Quantum bond vibrations in a C₂₈H₁₆⁺ skeleton with seven six-membered rings

In a Su–Schrieffer–Heeger model without Coulomb terms, 27 π electrons in all, each of spin ½, move on 28 carbon atoms, bonded along 1–2–3–4–5–6–7–8–9–10–11–12–13–14–5, 1–17–16–15–3, 6–28–27–26–25–7, 8–20–21–22–23–24–19–20, 9–14, 10–18–19, 13–15. The one-electron matrix h has −t on each of the 34 bonds, and each t is the coordinate of its own untruncated oscillator, with the potential (t − 1)²/κ and the quantum ω. In units of an unstrained bond's hopping, κ = 0.4 and ω = 0.1. Enclose the ground energy E, counted from the free oscillators' zero-point energy.

Bounds are rounded outwards (lower ones down, upper ones up), and both terms of a bond's energy are rounded so as to lower it. The tables' gaps come from the printed numbers.

At t = 1, det(x + h) = (x − 1)²(x + 1)²(x²⁴ − 32x²² + 444x²⁰ − 3520x¹⁸ + 17685x¹⁶ − 59015x¹⁴ + 133237x¹² − 203239x¹⁰ + 205316x⁸ − 131544x⁶ + 49314x⁴ − 9238x² + 576). The occupied Hückel levels are −2.649, −2.318, −2.149, −1.961, −1.637, −1.541, −1.457, −1.197, −1.141, −1.000, −1.000, −0.815, −0.671, −0.338, the last singly, which before rounding give −39.413. A Lewis structure that doubles 1–17, 2–3, 4–5, 6–28, 7–25, 8–9, 10–18, 11–12, 13–14, 15–16, 19–24, 20–21, 22–23, at t = 1.4, gives E ≤ −13·2.4 = −31.2.

At any geometry the electrons' energy is at least −tr|X| − μ, with X = h − μ, and tr|X| ≤ tr(A + XA⁻¹X)/2 for every matrix A > 0. That is quadratic in the t's, so H lies above a set of softened harmonic oscillators. For μ = 0 and a diagonal A, each atom adds −A/2. A bond gains −ct², with c the mean of 1/A on its two atoms, and its ground energy is −c/(1 − κc) + (ω/2)(√(1 − κc) − 1).
A = 2, as in McClelland's bound, gives E ≥ −28·1 − 34(0.625 + 0.0053) = −49.4302. Better, take A = 1.8 on the 16 atoms with two bonds and 2.2 on the twelve atoms with three bonds:
ten bonds of type 2–2: c = 5/9, 1 − κc = 7/9, energy −0.7143 − 0.006
twelve bonds of type 2–3: c = 50/99, 1 − κc = 79/99, energy −0.633 − 0.0054
twelve bonds of type 3–3: c = 5/11, 1 − κc = 9/11, energy −0.5556 − 0.0048
So E ≥ −(16·1.8 + 12·2.2)/2 − 10·0.7203 − 12·0.6384 − 12·0.5604 = −49.1886.

From above, relaxing the bonds to t = 1 + κp, with p the bond order, moves the levels to −3.22, −2.84, −2.65, −2.43, −2.04, −1.92, −1.79, −1.47, −1.41, −1.26, −1.24, −1.02, −0.85, −0.43, at an elastic cost of 4.651. From the unrounded levels, that determinant gives E ≤ −44.059, and mixing in states with one phonon and one electron–hole pair gives E ≤ −44.134 (50 ms). The tables give upper minus lower bound relative to the upper bound's gain over Hückel, here 4.721. The choice A = |X|, with μ at the Fermi level, makes the inequality exact at one geometry, but here μ lies on the half-filled level, so |X| is singular. The first two rows are worked above, and the last bound is a separate certificate with a full matrix A.
A | E ≥ | gap
a number | −49.4302 | 112%
by number of bonds | −49.1886 | 107%
optimized (30 ms) | −44.482 | 7.4%

The optimized A leaves frequencies of 0.66 to 0.90 times ω. Against the determinant it loses 0.423, 22% of that in the potential's minimum and 78% in zero-point energy, while the phonon admixture gains 0.075. Uncertified:
bonds | relaxed t | mean t in the lower bound
1–2, 16–17, 21–22, 23–24, 27–28 | 1.28 | 1.28
1–17, 22–23 | 1.25 | 1.24
2–3, 3–4, 6–7, 8–9, 13–14, 19–24 | 1.22 | 1.22
3–15, 9–14, 10–11 | 1.21 | 1.21
4–5 | 1.26 | 1.26
5–6 | 1.17 | 1.17
5–14, 9–10 | 1.20 | 1.20
6–28, 10–18, 15–16, 26–27 | 1.24 | 1.24
7–8, 8–20 | 1.19 | 1.19
7–25, 18–19 | 1.23 | 1.23
11–12 | 1.29 | 1.29
12–13 | 1.23 | 1.22
13–15 | 1.18 | 1.18
19–20 | 1.21 | 1.20
20–21 | 1.24 | 1.23
25–26 | 1.29 | 1.28

one change | range of relaxed t | E ≥, optimized A | E ≤ | gap
ω = 0.03 | as above | −44.233 | −44.082 | 3.2%
ω = 0.3 | as above | −45.082 | −44.258 | 17%
ω = 0.5 | as above | −45.624 | −44.360 | 26%
ω = 1 | as above | −46.871 | −44.559 | 45%
κ = 0.1 | 1.04 to 1.07 | −40.722 | −40.595 | 11%
κ = 0.2 | 1.09 to 1.14 | −41.984 | −41.776 | 8.8%
κ = 0.3 | 1.13 to 1.21 | −43.236 | −42.955 | 7.9%
κ = 1.2 | 1.48 to 1.88 | −54.364 | −53.540 | 5.8%
κ = 1.5 | 1.58 to 2.12 | −58.064 | −57.065 | 5.7%